Consistent marginals for the spin-½ Ising cross-coupled ladder with a field along z

Each cell n ∈ ℤ has spins aₙ and bₙ of length ½ (ħ = 1), and

H = Σₙ [aˣₙaˣₙ₊₁ + bˣₙbˣₙ₊₁ + 0.5 aˣₙbˣₙ + aˣₙbˣₙ₊₁ + bˣₙaˣₙ₊₁ − aᶻₙ − bᶻₙ].

Bound the ground-state energy per cell, e, by requiring a cluster's density matrix to look translation invariant.

Gaps and percentages come from the printed, rounded numbers, unless stated otherwise.

On the consecutive sites a₁, b₁, a₂, b₂, a₃ (written a₁…a₃), sharing each term equally among its copies gives

K = (1/2) (aˣ₁aˣ₂ + aˣ₂aˣ₃ + bˣ₁aˣ₂ + bˣ₂aˣ₃) + bˣ₁bˣ₂ + (1/4) (aˣ₁bˣ₁ + aˣ₂bˣ₂) + aˣ₁bˣ₂ − (1/3) (aᶻ₁ + aᶻ₂ + aᶻ₃) − (1/2) (bᶻ₁ + bᶻ₂),

whose translates add up to H. The sectors of K begin at −1.2264 for even parity of the number of steps down from all spins up and −1.141 for odd. So e ≥ −1.2264 (bounds are verified and rounded outwards). Averaged over translations, the true state has the same reduced density matrix (marginal) on a₁b₁a₂ and a₂b₂a₃, and minimizing ⟨K⟩ under that condition raises the bound to −1.2116. To see what matters, each row below requires one more operator to have the same mean on all its copies in the cluster. Each was picked for its gain and simplicity, from up to 13 tried at that step.

operator | copies' means in the previous optimal density matrix | e ≥ | part of the full gain so far | lost if only this row is dropped (from unrounded values)
bᶻₙ | 0.396, 0.333 | −1.2195 | 47% | 48%
aᶻₙbʸₙaʸₙ₊₁ | 0.032, 0.018 | −1.2163 | 68% | 22%
aᶻₙbᶻₙ | 0.150, 0.137 | −1.2141 | 83% | 0.2%
aᶻₙbˣₙaˣₙ₊₁ | −0.037, −0.043 | −1.2138 | 85% | 12%
bʸₙaʸₙ₊₁ | 0.040, 0.033 | −1.2134 | 88% | 5%
aᶻₙ | 0.374, 0.368, 0.369 | −1.2131 | 90% | 10%
aˣₙaˣₙ₊₁ | −0.131, −0.137 | −1.2120 | 97% | 7%

The multipliers of these conditions add terms that cancel between translates. Rounded, they give the certificate

K′ = 0.85 aˣ₁aˣ₂ + 0.15 aˣ₂aˣ₃ + bˣ₁bˣ₂ + 0.25 aˣ₁bˣ₁ + 0.25 aˣ₂bˣ₂ + aˣ₁bˣ₂ + 0.5 bˣ₁aˣ₂ + 0.5 bˣ₂aˣ₃ − 0.1 aᶻ₁ − 0.85 aᶻ₂ − 0.05 aᶻ₃ − 0.25 bᶻ₁ − 0.75 bᶻ₂ + 0.75 aᶻ₁bʸ₁aʸ₂ − 0.75 aᶻ₂bʸ₂aʸ₃ − 0.05 aᶻ₁bᶻ₁ + 0.05 aᶻ₂bᶻ₂ + 1.3 aᶻ₁bˣ₁aˣ₂ − 1.3 aᶻ₂bˣ₂aˣ₃ + 0.15 bʸ₁aʸ₂ − 0.15 bʸ₂aʸ₃.

The sectors of K′ begin at −1.2128 for even parity and −1.210 for odd. So e ≥ −1.2128. The last row's −1.2120 uses the multipliers before rounding, and the full −1.2116 uses all the conditions, in separate certificates.

Matrix-product states of bond dimension χ give e ≤ −1.167 (χ = 2) and −1.173 (χ = 4 to 32). The best product state found has −1.1607, so the correlation energy is about 0.0123. The table's three lower bounds impose no condition, equal means for the terms of H, and equal marginals. The gap from the third to −1.173 is given relative to the correlation energy.

best cluster tried of each length | states | no condition | terms of H | marginals | gap | time
a₁…b₂ | 16 | −1.240 | −1.240 | −1.240 | 545% | 0.01 s
a₁…a₃ | 32 | −1.2264 | −1.216 | −1.2116 | 314% | 0.02 s
a₁…b₃ | 64 | −1.2193 | −1.198 | −1.198 | 203% | 0.03 s
a₁…a₄ | 128 | −1.211 | −1.192 | −1.188 | 122% | 0.09 s
a₁…b₄ | 256 | −1.211 | −1.185 | −1.185 | 98% | 0.6 s

Hence −1.185 ≤ e ≤ −1.173. The lower bound comes from the marginals on a₁…b₄, by a separate certificate that is not printed. On a₁…b₄, operators outside H add nothing to the digits of −1.185.

uncertified mean (a selection) | optimum on 5 spins | on 8 | trial state
aˣₙaˣₙ₊₁ | −0.134 | −0.143 | −0.155
bˣₙbˣₙ₊₁ | −0.146 | −0.143 | −0.155
aˣₙbˣₙ | 0.123 | 0.131 | 0.147
aˣₙbˣₙ₊₁ | −0.141 | −0.143 | −0.155
bˣₙaˣₙ₊₁ | −0.130 | −0.143 | −0.155
aᶻₙ | 0.369 | 0.339 | 0.313
bᶻₙ | 0.352 | 0.339 | 0.313
aᶻₙbʸₙaʸₙ₊₁ | 0.020 | 0.014 | 0.007

The optimum has entropy 0.13 bits on a₁…a₃ but 0.81 on a₁b₁a₂, a drop that no translation-invariant state can have. On a₁…b₄ the drop is 0.87 bits.

With coefficient g on O = aᶻₙ + bᶻₙ, equal marginals within a₁…a₄ and freshly optimized trial states with χ ≤ 16 give:

g | e ≥ | e ≤ | product state | gap | ⟨O⟩ at the optimum | in the trial state
−0.25 | −0.892902 | −0.892900 | −0.892857 | too little correlation energy | 0.144 | 0.144
−0.5 | −0.94732 | −0.94712 | −0.94643 | 29% | 0.294 | 0.291
−1 | −1.188 | −1.173 | −1.1607 | 122% | 0.685 | 0.626
−1.5 | −1.599 | −1.585 | −1.518 | 21% | 0.907 | 0.930
−2 | −2.0677 | −2.0619 | −2.0000 | 9.4% | 0.959 | 0.967